A sum of squares for an Ising–XXZ model on the complete bipartite graph of 2 + 4 sites

Each site has a spin ½ with Pauli matrices X, Y, Z, and a string is a product of these. Enclose the lowest eigenvalue E₀ of
  (a) H = Z₁Z₃ + Z₁Z₄ + Z₁Z₅ + Z₁Z₆ + Z₂Z₃ + Z₂Z₄ + Z₂Z₅ + Z₂Z₆ + 2X₁X₆ + 2Y₁Y₆ + 2X₂X₄ + 2Y₂Y₄
  (b) H = −Z₁Z₃ − Z₁Z₄ − Z₁Z₅ − Z₁Z₆ − Z₂Z₃ − Z₂Z₄ − Z₂Z₅ − Z₂Z₆ + 4X₂X₃ + 4Y₂Y₃ + 4X₁X₆ + 4Y₁Y₆

Bounds are rounded outwards (lower ones down, upper ones up). Percentages come from the rounded numbers as printed.

(a) Giving each term its own lowest eigenvalue, E₀ ≥ −16. The aim is to write the energy as a constant plus squares A†A, whose means cannot be negative. H is unchanged by the site permutations (3 5) and (1 2)(4 6). Average the ground state over the group that these generate, and write ≃ between operators that then have equal means. Then H ≃ 4Z₁Z₃ + 2Z₁Z₄ + 2Z₁Z₆ + 4X₁X₆ + 4Y₁Y₆. In A†A, two strings with real coefficients leave a cross term only if they commute, and a relative factor i reverses that. Take
  A₁ = 2 − 2Z₂Z₄ + 5X₂X₄ − 2iY₂Z₃X₄ − iY₂X₄Z₆
    A₁†A₁ = 38 − 8Z₂Z₄ + 20X₂X₄ + 20Y₂Y₄ + 20Z₂Z₃ + 10Z₂Z₆ + 4Z₃Z₆ ≃ 38 − 8Z₁Z₆ + 20X₁X₆ + 20Y₁Y₆ + 20Z₁Z₃ + 10Z₁Z₄ + 4Z₃Z₄
Let W = A₁†A₁, and compare it with the energy term by term:
operator | coefficient in W | in 5H
Z₁Z₃ | 20 | 20
Z₁Z₄ | 10 | 10
Z₁Z₆ | −8 | 10
X₁X₆ | 20 | 20
Y₁Y₆ | 20 | 20
Z₃Z₄ | 4 | 0
1 | 38 | 0
So 5H ≃ W − 38 + 18Z₁Z₆ − 4Z₃Z₄. As ⟨W⟩ ≥ 0 and no string's mean exceeds 1 in size, E₀ ≥ (−38 − 18 − 4)/5 = −12.

For an upper bound, take these blocks side by side (unnormalized, with Z = 1 on ↑):
  |↑↑↓⟩ − 2|↓↑↑⟩ on sites 1, 5 and 6, with ⟨Z₁⟩ = ⟨Z₁Z₅⟩ = −3/5, ⟨Z₅⟩ = 1, ⟨Z₆⟩ = 3/5, ⟨X₁X₆⟩ = ⟨Y₁Y₆⟩ = −4/5, ⟨Z₁Z₆⟩ = −1
  |↑↑↓⟩ − 2|↓↑↑⟩ on sites 2, 3 and 4, with ⟨Z₂⟩ = ⟨Z₂Z₃⟩ = −3/5, ⟨Z₃⟩ = 1, ⟨Z₄⟩ = 3/5, ⟨X₂X₄⟩ = ⟨Y₂Y₄⟩ = −4/5, ⟨Z₂Z₄⟩ = −1
A term's mean is the product of its parts' means in the blocks. This gives ⟨H⟩ = −3/5 + (−3/5)·(3/5) − 3/5 − 1 − 3/5 − 1 − 3/5 + (−3/5)·(3/5) + 2·(−4/5) + 2·(−4/5) + 2·(−4/5) + 2·(−4/5) = −11.52.

Hence −12 ≤ E₀ ≤ −11.52, a gap of 4.2% of the trial energy's depth below the spectrum's mean (at 0). Numerically (uncertified) E₀ ≈ −11.6128, so the lower bound has 81% of the slack.

(b) Term by term, E₀ ≥ −24. H is unchanged by the site permutations (4 5) and (1 2)(3 6). Average the ground state over the group that these generate, and write ≃ between operators that then have equal means. Then H ≃ −2Z₁Z₃ − 4Z₁Z₄ − 2Z₁Z₆ + 8X₁X₆ + 8Y₁Y₆. Take
  A₁ = 8 + Z₂Z₃ − 2Z₂Z₅ − Z₂Z₆ + 4X₂X₃ + 4Y₂Y₃
    A₁² = 102 − 16Z₂Z₃ − 32Z₂Z₅ − 16Z₂Z₆ + 56X₂X₃ + 56Y₂Y₃ − 4Z₃Z₅ − 2Z₃Z₆ + 4Z₅Z₆ ≃ 102 − 16Z₁Z₆ − 32Z₁Z₄ − 16Z₁Z₃ + 56X₁X₆ + 56Y₁Y₆ − 2Z₃Z₆
Let W = A₁²:
operator | in W | in 8H
Z₁Z₃ | −16 | −16
Z₁Z₄ | −32 | −32
Z₁Z₆ | −16 | −16
X₁X₆ | 56 | 64
Y₁Y₆ | 56 | 64
Z₃Z₆ | −2 | 0
1 | 102 | 0
So 8H ≃ W − 102 + 8X₁X₆ + 8Y₁Y₆ + 2Z₃Z₆. Thus E₀ ≥ (−102 − 8 − 8 − 2)/8 = −15.

For an upper bound, take these blocks side by side:
  4|↑↓↓⟩ − 5|↓↓↑⟩ on sites 1, 4 and 6, with ⟨Z₁⟩ = −9/41, ⟨Z₄⟩ = ⟨Z₁Z₆⟩ = −1, ⟨Z₆⟩ = ⟨Z₁Z₄⟩ = 9/41, ⟨X₁X₆⟩ = ⟨Y₁Y₆⟩ = −40/41
  4|↑↓↓⟩ − 5|↓↑↓⟩ on sites 2, 3 and 5, with ⟨Z₂⟩ = −9/41, ⟨Z₃⟩ = ⟨Z₂Z₅⟩ = 9/41, ⟨Z₅⟩ = ⟨Z₂Z₃⟩ = −1, ⟨X₂X₃⟩ = ⟨Y₂Y₃⟩ = −40/41
This gives ⟨H⟩ = −(−9/41)·(9/41) − 9/41 − (−9/41)·(−1) + 1 + 1 − (−9/41)·(−1) − 9/41 − (−9/41)·(9/41) + 4·(−40/41) + 4·(−40/41) + 4·(−40/41) + 4·(−40/41) ≤ −14.3914.

Hence −15 ≤ E₀ ≤ −14.3914, a gap of 4.2% of the trial energy's depth below the spectrum's mean (at 0). Numerically E₀ ≈ −14.5089, so the lower bound has 81% of the slack.